Anticommuting sets for the cluster model in a field on a square

Each site has a spin ½ with Pauli matrices X, Y, Z, and a string is a product of these. Enclose the lowest eigenvalue E₀ of
  (a) H = −4X₁Z₂Z₄ − 4Z₁X₂Z₃ − 4Z₂X₃Z₄ − 4Z₁Z₃X₄ − 3Y₁ − 3Y₂ − Y₃ − Y₄
  (b) H = −3X₁Z₂Z₄ − 3Z₁X₂Z₃ − 3Z₂X₃Z₄ − 3Z₁Z₃X₄ − 3Y₁ − 2Y₂ − 2Y₃ − 3Y₄

Bounds are rounded outwards (lower ones down, upper ones up). Percentages come from the rounded numbers as printed.

(a) Giving each term its own lowest eigenvalue, E₀ ≥ −24. These terms anticommute:
  X₁Z₂Z₄ with Y₁, Y₂, Y₄
  Z₁X₂Z₃ with Y₁, Y₂, Y₃
  Z₂X₃Z₄ with Y₂, Y₃, Y₄
  Z₁Z₃X₄ with Y₁, Y₃, Y₄
A sum Σ aP of mutually anticommuting strings squares to Σ a², so it is at least −√(Σ a²). Splitting the terms into such groups,
  −3Y₁ − 4Z₁X₂Z₃ ≥ −√(9 + 16) = −5
  −3Y₂ − 4X₁Z₂Z₄ ≥ −√(9 + 16) = −5
  −Y₃ − 4Z₁Z₃X₄ ≥ −√(1 + 16) = −√17
  −4Z₂X₃Z₄ − Y₄ ≥ −√(16 + 1) = −√17
and E₀ ≥ −10 − 2√17 ≥ −18.2463.

Putting a = ⟨P⟩ gives Σ⟨P⟩² ≤ 1 on any such set. These inequalities can be added with weights, even where the sets overlap. The weighted sets
  1 × {Z₁X₂Z₃, Y₁}
  1 × {Z₁X₂Z₃, Y₂}
  1 × {Z₁Z₃X₄, Y₁}
  1 × {Z₁Z₃X₄, Y₃}
  1 × {X₁Z₂Z₄, Y₁}
  2 × {Z₂X₃Z₄, Y₂}
  1 × {X₁Z₂Z₄, Y₄}
add up to 2⟨X₁Z₂Z₄⟩² + 2⟨Z₁X₂Z₃⟩² + 2⟨Z₂X₃Z₄⟩² + 2⟨Z₁Z₃X₄⟩² + 3⟨Y₁⟩² + 3⟨Y₂⟩² + ⟨Y₃⟩² + ⟨Y₄⟩² ≤ 8. By Cauchy–Schwarz, with each squared coupling divided by its coefficient in that sum,
  ⟨H⟩² ≤ 8·(16/2 + 16/2 + 16/2 + 16/2 + 9/3 + 9/3 + 1 + 1) = 320,
so E₀ ≥ −8√5 ≥ −17.8886.

For an upper bound, start from the state with Z₁X₂Z₃ = Z₁Z₃X₄ = X₁Z₂Z₄ = Z₂X₃Z₄ = 1. With c = cos θ and s = sin θ, U = exp(iθG/2) has U†PU = cP + i·sPG if P anticommutes with G. Apply U in turn for
  G = X₂X₃Z₄, c₁ = 24/25, s₁ = 7/25
  G = X₁Z₃X₄, c₂ = 24/25, s₂ = 7/25
Only products of the fixed strings have nonzero means in the starting state, so ⟨X₁Z₂Z₄⟩ = ⟨Z₁X₂Z₃⟩ = c₁c₂ = 576/625, ⟨Z₂X₃Z₄⟩ = c₁ = 24/25, ⟨Z₁Z₃X₄⟩ = c₂ = 24/25, ⟨Y₁⟩ = s₂ = 7/25, ⟨Y₂⟩ = s₁ = 7/25, ⟨Y₃⟩ = ⟨Y₄⟩ = 0. This gives ⟨H⟩ = −4·(576/625) − 4·(576/625) − 4·(24/25) − 4·(24/25) − 3·(7/25) − 3·(7/25) = −16.7328.

Hence −17.8886 ≤ E₀ ≤ −16.7328, a gap of 6.9% of the trial energy's depth below the spectrum's mean (at 0). Numerically (uncertified) E₀ ≈ −16.8586, so the lower bound has 89% of the slack. In the numerical ground state the sets have Σ⟨P⟩² ≈ 0.94, 0.94, 0.98, 0.92, 0.94, 0.98, 0.88. Equality in the bound would need, among other things, ⟨Y₁⟩ ≈ 0.45, ⟨Y₂⟩ ≈ 0.45 and ⟨Y₃⟩ ≈ 0.45, where that state has 0.26, 0.26 and 0.10.

(b) Term by term, E₀ ≥ −22. Grouping the terms,
  −3Y₁ − 3Z₁X₂Z₃ ≥ −√(9 + 9) = −3√2
  −2Y₂ − 3X₁Z₂Z₄ ≥ −√(4 + 9) = −√13
  −2Y₃ − 3Z₁Z₃X₄ ≥ −√(4 + 9) = −√13
  −3Z₂X₃Z₄ − 3Y₄ ≥ −√(9 + 9) = −3√2
and E₀ ≥ −6√2 − 2√13 ≥ −15.6964.

The weighted sets
  5 × {Z₁X₂Z₃, Y₁}
  1 × {Z₁Z₃X₄, Y₁}
  4 × {Z₁Z₃X₄, Y₃}
  4 × {Z₂X₃Z₄, Y₂}
  5 × {X₁Z₂Z₄, Y₄}
  1 × {Z₂X₃Z₄, Y₄}
add up to 5⟨X₁Z₂Z₄⟩² + 5⟨Z₁X₂Z₃⟩² + 5⟨Z₂X₃Z₄⟩² + 5⟨Z₁Z₃X₄⟩² + 6⟨Y₁⟩² + 4⟨Y₂⟩² + 4⟨Y₃⟩² + 6⟨Y₄⟩² ≤ 20. By Cauchy–Schwarz,
  ⟨H⟩² ≤ 20·(9/5 + 9/5 + 9/5 + 9/5 + 9/6 + 4/4 + 4/4 + 9/6) = 244,
so E₀ ≥ −2√61 ≥ −15.6205.

For an upper bound, start from the state with Z₁X₂Z₃ = Z₁Z₃X₄ = X₁Z₂Z₄ = Z₂X₃Z₄ = 1. Apply U in turn for
  G = X₁Z₂X₄, c₁ = 24/25, s₁ = 7/25
  G = X₁X₂Z₃, c₂ = 24/25, s₂ = 7/25
  G = Z₁X₂X₃, c₃ = 40/41, s₃ = 9/41
  G = X₂X₃Z₄, c₄ = 40/41, s₄ = 9/41
Then ⟨X₁Z₂Z₄⟩ = c₁c₂c₄ = 4608/5125, ⟨Z₁X₂Z₃⟩ = c₂c₃c₄ = 1536/1681, ⟨Z₂X₃Z₄⟩ = c₁c₃c₄ = 1536/1681, ⟨Z₁Z₃X₄⟩ = c₁c₂c₃ = 4608/5125, ⟨Y₁⟩ = s₂c₃ = 56/205, ⟨Y₂⟩ = c₁c₃s₄ = 1728/8405, ⟨Y₃⟩ = c₂s₃c₄ = 1728/8405, ⟨Y₄⟩ = s₁c₄ = 56/205. This gives ⟨H⟩ = −3·(4608/5125) − 3·(1536/1681) − 3·(1536/1681) − 3·(4608/5125) − 3·(56/205) − 2·(1728/8405) − 2·(1728/8405) − 3·(56/205) ≤ −13.3385.

Hence −15.6205 ≤ E₀ ≤ −13.3385, a gap of 17% of the trial energy's depth below the spectrum's mean (at 0). Numerically E₀ ≈ −13.7040, so the lower bound has 84% of the slack. In the ground state the sets have Σ⟨P⟩² ≈ 0.85, 0.81, 0.75, 0.78, 0.81, 0.85. Equality in the bound would need, among other things, ⟨Y₁⟩ ≈ 0.64, ⟨Y₄⟩ ≈ 0.64 and ⟨Y₂⟩ ≈ 0.64, where that state has 0.45, 0.45 and 0.38.